BHe⁶⁺ at a bond length of 3, 4pσ state: a lower bound for an excited state, by cutting at its nodes

An electron moves around two fixed nuclei on the z axis: A, of charge 5, at z = −1.5, and B, of charge 2, at z = 1.5. The boron nucleus is A, not B. The electron's distances are a from A and b from B. In atomic units, without the constant Coulomb energy between A and B,
  H = −∇²/2 + V, with V = −5/a − 2/b.
Use the prolate spheroidal coordinates λ = (a + b)/3 and μ = (a − b)/3, and let p = λ² − μ², so that λ ≥ 1, −1 ≤ μ ≤ 1 and V = 2μ/p − 14λ/(3p). The eigenfunctions with angular momentum 0 about the axis can be taken to be a function of λ times a function of μ. E is the energy of the one with two nodes in λ and one node in μ, named here by its united-atom limit. Numerically, E ≈ −1.21881 (computed). The task is to prove E ≥ −1.224 without a basis set.

On functions of λ and μ, 4.5p(H + 1.224) acts as the sum of
  L = −(λ² − 1)∂²/∂λ² − 2λ∂/∂λ + 5.508λ² − 21λ and
  M = −(1 − μ²)∂²/∂μ² + 2μ∂/∂μ + 9μ − 5.508μ².
Let F be L's eigenvalue with two nodes, and G be M's with one node. If −1.224 is replaced by a higher energy, F + G falls, because p > 0, and it vanishes at E. So the claim is that F + G ≥ 0. Numerically F ≈ −0.308 and G ≈ 0.416, so the two lower bounds can afford to lose 0.108 between them.

To bound an eigenvalue with n nodes, cut the range at any n points. Vanishing there is n conditions, so by the min–max principle the eigenvalue is at least the lowest of the pieces' own lowest eigenvalues, for functions that vanish at the cuts. Nothing is lost if the cuts are at the true nodes. By Barta's inequality, a piece's lowest eigenvalue is at least the infimum of w = Lφ/φ, or Mφ/φ, for any smooth φ that is positive inside it. Take φ to be exp(−S) times a factor that vanishes at the cuts, with separate coefficients in S on each piece. Each round works on one variable, and first tries moving its cuts, if any are free to move. If there are none, or that wins back too little of the loss, it adds a term instead. The terms to try are drawn at random from a short list, with some constants sized from the computed mean of λ on its outermost piece. They are judged by the total over the pieces, since moving the cuts can share out a gain. Optimized values are only computed. The losses come from the printed numbers, as does the final percentage, which is rounded up.

A hydrogen-like 4p orbital with this energy has its radial nodes at r ≈ 0.883 and 2.31. At that distance from the axis in the midplane, λ = √(1 + 4r²/9), so first cut at λ = 1.2 and 1.8.
On 1 ≤ λ ≤ 1.2, with φ = (1.2 − λ) exp(−αλ),
  w = −α²(λ² − 1) + (2α − 21)λ + 5.508λ² − 2α(λ² − 1)/(1.2 − λ) + 2λ/(1.2 − λ).
The best choice is α ≈ 2.44, for which inf w ≈ −0.8.
On 1.2 ≤ λ ≤ 1.8, with φ = (1.8 − λ)(λ − 1.2) exp(−αλ),
  w = −α²(λ² − 1) + (2α − 21)λ + 5.508λ² − (2 + 6λ − 6λ²)/((1.8 − λ)(λ − 1.2)) + 2α(3 − 2λ)(λ² − 1)/((1.8 − λ)(λ − 1.2)).
The best choice is α ≈ 2.04, for which inf w ≈ 9.5.
On λ ≥ 1.8, with φ = (λ − 1.8) exp(−αλ),
  w = −α²(λ² − 1) + (2α − 21)λ + 5.508λ² + 2α(λ² − 1)/(λ − 1.8) − 2λ/(λ − 1.8).
The best choice is α ≈ 1.47, for which inf w ≈ −7.7.

First cut μ at the node of the united atom's spherical harmonic, μ = 0.
On −1 ≤ μ ≤ 0, with φ = −μ exp(−αμ),
  w = 2α(1 − μ²)/μ + 2 − α²(1 − μ²) + (9 − 2α)μ − 5.508μ².
The best choice is α ≈ 0.000, for which inf w ≈ −12.5.
On 0 ≤ μ ≤ 1, with φ = μ exp(−αμ),
  w = 2α(1 − μ²)/μ + 2 − α²(1 − μ²) + (9 − 2α)μ − 5.508μ².
The best choice is α ≈ 0.180, for which inf w ≈ 5.1.

Round 1. The bounds lose 7.4 on F and 13 on G, so work on G. The lowest piece is −1 ≤ μ ≤ 0. A piece's level rises as it shrinks, so adjust the cut numerically, towards equal bounds. Rounded, the new cut is at μ = −0.802, and inf w on the pieces is 0.09 and 0.11.

Round 2. The bounds lose 7.4 on F and 0.33 on G, so work on F. An attempt to move the cuts stalls far from equal bounds. The piece whose bound is furthest below its own computed level is λ ≥ 1.8, where the best S is about 1.47λ, for which w is −1.6, −7.7, −0.1 and 52.1 at λ = 2.1, 2.7, 4 and 6.6. Try another term in S:
  term | inf w on each piece
  ln(λ) | −0.7, 11.2, −5.6
  λ² | −0.6, 10.8, −7.7
  ln(3 + λ) | −0.6, 10.9, −6.7
  ln(1 + λ) | −0.7, 11.0, −6.2
On the unbounded piece, λ² or λ³ would send w to −∞, so neither is ever used there, and the last entry in such a row is just the old bound.
Keep ln(λ), which has the highest total, so that S = αλ + β ln(λ).

Round 3. The bounds lose 5.3 on F and 0.33 on G, so work on F. The lowest piece is λ ≥ 1.8. A piece's level rises as it shrinks, so adjust the cuts numerically, towards equal bounds. Rounded, the new cuts are at λ = 1.2 and 2.065, and inf w on the pieces is −0.66, −0.70 and −0.67.

Round 4. The bounds lose 0.39 on F and 0.33 on G, so work on F. An attempt to move the cuts gains little. The piece whose bound is furthest below its own computed level is λ ≥ 2.065, where the best S is about 2.3469λ − 2.82 ln(λ), for which w is 58.80, 1.72, −0.67, 1.36 and 6.26 at λ = 2.1, 2.4, 2.9, 4.3 and 6.9. Try another term in S:
  term | inf w on each piece
  1/(1 + λ) | −0.64, −0.66, 0.05
  1/(5 + λ) | −0.64, −0.67, 0.11
  λ³ | −0.64, −0.67, −0.67
Keep 1/(5 + λ), which has the highest total, so that S = αλ + β ln(λ) + γ/(5 + λ).

Round 5. The bounds lose 0.36 on F and 0.33 on G, so work on F. The lowest piece is 1.2 ≤ λ ≤ 2.065. A piece's level rises as it shrinks, so adjust the cuts numerically, towards equal bounds. Rounded, the new cuts are at λ = 1.19615 and 2.04468, and inf w on the pieces is −0.350, −0.350 and −0.350.

Round 6. The bounds lose 0.042 on F and 0.33 on G, so work on G. An attempt to move the cut gains little. The piece whose bound is furthest below its own computed level is −0.802 ≤ μ ≤ 1, where the best S is about 2.248μ, for which w is 0.33, 0.51, 0.55, 0.44 and 0.19 at μ = −0.7, −0.3, 0.1, 0.5 and 0.9. Try another term in S:
  term | inf w on each piece
  μ⁴ | 0.124, 0.388
  1/(2 − μ) | 0.126, 0.471
  ln(1 + μ²) | 0.121, 0.388
  ln(2 + μ) | 0.125, 0.344
  μ⁶ | 0.123, 0.327
Keep 1/(2 − μ), which has the highest total, so that S = αμ + β/(2 − μ).

Round 7. The bounds lose 0.042 on F and 0.29 on G, so work on G. The lowest piece is −1 ≤ μ ≤ −0.802. A piece's level rises as it shrinks, so adjust the cut numerically, towards equal bounds. Rounded, the new cut is at μ = −0.80606, and inf w on the pieces is 0.416 and 0.416.

The bounds are now about −0.350 and 0.416, whose sum is safely positive. So it is enough to prove F ≥ −0.38 and G ≥ 0.38. On each piece, try subsets of the terms, and keep the fewest that leave room for rounding. Round their coefficients one at a time, optimizing the rest again. With these rounded coefficients, each piece's inequality is one for a polynomial on an interval, and is proved by Bernstein subdivision:
  1 ≤ λ ≤ 1.19615: φ = (1.19615 − λ) exp(−S) with S = 6.91λ + 160/(5 + λ) gives w ≥ −0.38
  1.19615 ≤ λ ≤ 2.04468: φ = (2.04468 − λ)(λ − 1.19615) exp(−S) with S = 2.37λ − 0.3 ln(λ) + 20/(5 + λ) gives w ≥ −0.38
  λ ≥ 2.04468: φ = (λ − 2.04468) exp(−S) with S = 2.24λ − 7.2 ln(λ) − 100/(5 + λ) gives w ≥ −0.38
  −1 ≤ μ ≤ −0.80606: φ = (−0.80606 − μ) exp(−S) with S = 2.3μ gives w ≥ 0.38
  −0.80606 ≤ μ ≤ 1: φ = (0.80606 + μ) exp(−S) with S = 2.34μ − 0.3/(2 − μ) gives w ≥ 0.38
Hence F + G ≥ 0, and E ≥ −1.224, which is within 0.43% of the computed E.